Interstitial ordering on the NbO net, with V₁, V₂, V₃ and V₄′

The infinite NbO net consists of the integer points (x, y, z) with one or two odd coordinates, with metric R² = x² + y² + z². Each site has an occupation n = 0 or 1, and H = Σ V nᵢnⱼ, counting each pair once, with couplings labelled by symmetry class. The particles model guest atoms in the octahedral holes of a bcc metal, ignoring any lower symmetry of the host.

class | R² | example | pairs per site
1 | 1 | (1,0,0) to (1,1,0) | 2
2 | 2 | (1,0,0) to (0,1,0) | 4
3 | 3 | (1,1,0) to (0,0,1) | 4
4′ | 4 | (−1,0,0) to (1,0,0), no site at its midpoint | 1

Bound the least energy per site E₀ at each filling θ from 0 to 1/2, for (V₁, V₂, V₃, V₄′) = (20, 13, 8, −2), (−4, 2, 1, 1), (10, 7, 2, 3), (12, 8, 2, 7) and (20, 5, 4, −4).

With spatial averages θ = ⟨n⟩ and P = ⟨nᵢnⱼ⟩, the energy per site is E = 2V₁P₁ + 4V₂P₂ + 4V₃P₃ + V₄′P₄′. An inequality that holds in every state of a small cluster can be averaged over all the cluster's symmetry images. That makes it a linear constraint on these moments in any configuration, periodic or not. Below, a, b, c, … are the values on a cluster's sites, in order, and brackets give the classes of their pairs. Coexisting domains of two structures attain the chord between their points (θ, E). Kanamori's method proves a chord to be E₀ by writing E minus the chord as a sum of nonnegative terms.

For (20, 13, 8, −2), E = 40P₁ + 52P₂ + 32P₃ − 2P₄′. A search of periodic cells suggests these structures, with moments (θ, P₁, P₂, P₃, P₄′):
I: the empty lattice; (0, 0, 0, 0, 0); E = 0
II: particles only at (0,0,1), with periods (2,0,0), (0,2,0), (0,0,2) (6-site cell); (1/6, 0, 0, 0, 1/6); E = −1/3
III: particles only at (0,1,0), (0,1,1), with periods (2,0,0), (0,2,0), (0,0,2) (6-site cell); (1/3, 1/6, 0, 0, 1/3); E = 6
IV: particles only where x ≡ 0 mod 2 (6-site cell); (1/2, 1/3, 1/6, 0, 1/2); E = 21

On the pair a (−1,0,0), b (1,0,0) [in class 4′], L₁ = ⟨b(1−a)⟩ = θ − P₄′ ≥ 0.
Chord I–II is exact, as E + 2θ = 2L₁ + 40P₁ + 52P₂ + 32P₃ ≥ 0.
On the octahedron a (1,0,0), b (0,1,0), c (1,1,0), d (0,0,1), e (1,0,1), f (0,1,1) [ac, ae, bc, bf, de, df in class 1; ab, ad, bd, ce, cf, ef in 2; af, be, cd in 3], the integer N = a+b+c+d+e+f has ⟨N⟩ = 6θ and ⟨N²⟩ = 6θ + 12P₁ + 12P₂ + 6P₃, so (N−1)(N−2) ≥ 0 gives L₂ = 1 − 6θ + 6P₁ + 6P₂ + 3P₃ ≥ 0.
Chord II–III is exact, as E − (38θ − 20/3) = 2L₁ + (20/3)L₂ + 12P₂ + 12P₃ ≥ 0.
On (1,0,0), (0,1,0), (1,1,0) [ac, bc in 1; ab in 2], (a+b−c)(a+b−c−1) ≥ 0 gives L₃ = θ − 2P₁ + P₂ ≥ 0.
On the sites of L₂, N = a+b+c+d+e+f has ⟨N⟩ = 6θ and ⟨N²⟩ = 6θ + 12P₁ + 12P₂ + 6P₃, so (N−2)(N−3) ≥ 0 gives L₄ = 1 − 4θ + 2P₁ + 2P₂ + P₃ ≥ 0.
Chord III–IV is exact, as E − (90θ − 24) = 2L₁ + 4L₃ + 24L₄ + 8P₃ ≥ 0.

So at chemical potential μ the ground state has θ = 1/6 for −2 < μ < 38 and θ = 1/3 for 38 < μ < 90. A linear program at fixed θ also bounds E₀, starting from the range that the one-site moment leaves each term alone (Fréchet's inequalities). The table gives its bound at the θ of II, III and IV as larger clusters are admitted, and the worst gap there, relative to the 19/2 by which IV beats a random arrangement with the same θ, which has E = 61/2.

θ | 1/6 | 1/3 | 1/2 | gap
each term alone (Fréchet) | −1/3 | −2/3 | −1 | 232%
plus L on ≤ 3 sites | −1/3 | −2/3 | −1 | 232%
plus L on ≤ 6 sites | −1/3 | 6 | 21 | 0

For (−4, 2, 1, 1), E = −8P₁ + 8P₂ + 4P₃ + P₄′. The candidates are:
I: θ = 0, E = 0
V: particles only at (0,0,1), (0,1,1), with periods (0,2,0), (2,0,2), (2,0,−2) (12-site cell); (1/6, 1/12, 0, 0, 0); E = −2/3
III: θ = 1/3, E = −1
VI: particles only at (0,1,−1), (0,1,0), (0,0,1), (0,1,1), (0,1,2), (0,1,3), (0,1,4), (1,1,4), with periods (2,0,0), (0,2,0), (0,0,6) (18-site cell); (4/9, 5/18, 1/9, 0, 1/3); E = −1
IV: θ = 1/2, E = −5/6

Chord I–V is exact, as E + 4θ = 4L₃ + 4P₂ + 4P₃ + P₄′ ≥ 0.
On the regular octahedron a (0,0,−1), b (0,−1,0), c (−1,0,0), d (1,0,0), e (0,1,0), f (0,0,1) [ab, ac, ad, ae, bc, bd, bf, ce, cf, de, df, ef in 2; af, be, cd in 4′], N = a+b+c+d+e+f has ⟨N⟩ = 6θ and ⟨N²⟩ = 6θ + 24P₂ + 6P₄′, so (N−1)(N−2) ≥ 0 gives L₅ = 1 − 6θ + 12P₂ + 3P₄′ ≥ 0.
Chord V–III is exact, as E − (−2θ − 1/3) = 4L₃ + (1/3)L₅ + 4P₃ ≥ 0.
On the sites of L₅, N = a+b+c+d+e+f has ⟨N⟩ = 6θ and ⟨N²⟩ = 6θ + 24P₂ + 6P₄′, so (N−2)(N−3) ≥ 0 gives L₆ = 1 − 4θ + 4P₂ + P₄′ ≥ 0.
Chord III–VI is exact, as E + 1 = 4L₃ + L₆ + 4P₃ ≥ 0.
On (−1,0,0), (1,0,0), (0,1,1) [ac, bc in 3; ab in 4′], (a+b+c−1)(a+b+c−2) ≥ 0 gives L₇ = 1 − 3θ + 2P₃ + P₄′ ≥ 0.
Chord VI–IV is exact, as E − (3θ − 7/3) = (16/3)L₃ + (4/3)L₄ + L₇ + (2/3)P₃ ≥ 0.
So θ = 1/6 for −4 < μ < −2, θ = 1/3 for −2 < μ < 0 and θ = 4/9 for 0 < μ < 3. At θ = 1/2 the linear program's bound, with Fréchet's inequalities always kept, drops from −5/6 to −5/2 without L₃, −1 without L₄ and −1 without L₇. No other single L matters there.

For (10, 7, 2, 3), E = 20P₁ + 28P₂ + 8P₃ + 3P₄′. The candidates are:
I: θ = 0, E = 0
VII: particles only at (0,0,1), (0,1,3), with periods (0,2,0), (2,0,2), (2,0,−2) (12-site cell); (1/6, 0, 0, 0, 0); E = 0
VIII: particles only where x + z ≡ 0 mod 2 (3-site cell); (1/3, 0, 0, 1/3, 1/3); E = 11/3
IX: particles only at (1,0,0), (0,1,0), (3,1,0), (1,2,0), (0,0,1), (2,0,1), (2,1,1), (1,2,1), (0,3,1), (0,1,2), (1,1,2), (1,0,3), with periods (2,2,2), (2,−2,2), (−2,2,2) (24-site cell); (1/2, 1/8, 1/4, 1/4, 0); E = 23/2

Chord I–VII is exact, as E = 20P₁ + 28P₂ + 8P₃ + 3P₄′ ≥ 0.
Chord VII–VIII is exact, as E − (22θ − 11/3) = (8/3)L₂ + L₅ + 4P₁ ≥ 0.
On the sites of L₇, (a+b−c)(a+b−c−1) ≥ 0 gives L₈ = θ − 2P₃ + P₄′ ≥ 0.
Chord VIII–IX is exact, as E − (47θ − 12) = 10L₄ + 2L₆ + L₈ ≥ 0.
So θ = 1/6 for 0 < μ < 22 and θ = 1/3 for 22 < μ < 47. At θ = 1/2 the linear program's bound drops from 23/2 to 25/3 without L₄, 65/6 without L₆ and 11 without L₈. No other single L matters there.

For (12, 8, 2, 7), E = 24P₁ + 32P₂ + 8P₃ + 7P₄′. The candidates are:
I: θ = 0, E = 0
VII: θ = 1/6, E = 0
X: particles only where x + 2y + z ≡ 1 mod 4 (6-site cell); (1/3, 0, 1/12, 1/6, 0); E = 4
IX: θ = 1/2, E = 13

Chord I–VII is exact, as E = 24P₁ + 32P₂ + 8P₃ + 7P₄′ ≥ 0.
Chord VII–X is exact, as E − (24θ − 4) = (8/3)L₂ + (4/3)L₅ + 8P₁ + 3P₄′ ≥ 0.
Chord X–IX is exact, as E − (54θ − 14) = 12L₄ + 2L₆ + 2L₈ + 3P₄′ ≥ 0.
So θ = 1/6 for 0 < μ < 24 and θ = 1/3 for 24 < μ < 54. At θ = 1/2 the linear program's bound drops from 13 to 115/12 without L₄, 37/3 without L₆ and 12 without L₈. No other single L matters there.

For (20, 5, 4, −4), E = 40P₁ + 20P₂ + 16P₃ − 4P₄′. The candidates are:
I: θ = 0, E = 0
II: θ = 1/6, E = −2/3
XI: particles only at (1,0,0), (0,0,1), with periods (2,0,0), (0,2,0), (0,0,2) (6-site cell); (1/3, 0, 1/6, 0, 1/3); E = 2
XII: particles only where x + y + z ≡ 0 mod 2 (6-site cell); (1/2, 0, 1/2, 0, 1/2); E = 8

Chord I–II is exact, as E + 4θ = 4L₁ + 40P₁ + 20P₂ + 16P₃ ≥ 0.
Chord II–XI is exact, as E − (16θ − 10/3) = 4L₁ + (10/3)L₂ + 20P₁ + 6P₃ ≥ 0.
Chord XI–XII is exact, as E − (36θ − 10) = 4L₁ + 10L₄ + 20P₁ + 6P₃ ≥ 0.
So θ = 1/6 for −4 < μ < 16 and θ = 1/3 for 16 < μ < 36. At θ = 1/2 the linear program's bound drops from 8 to 14/3 without L₄. No other single L matters there.

The searches whose results were kept took 0.04 s, with candidate clusters and inequalities already listed.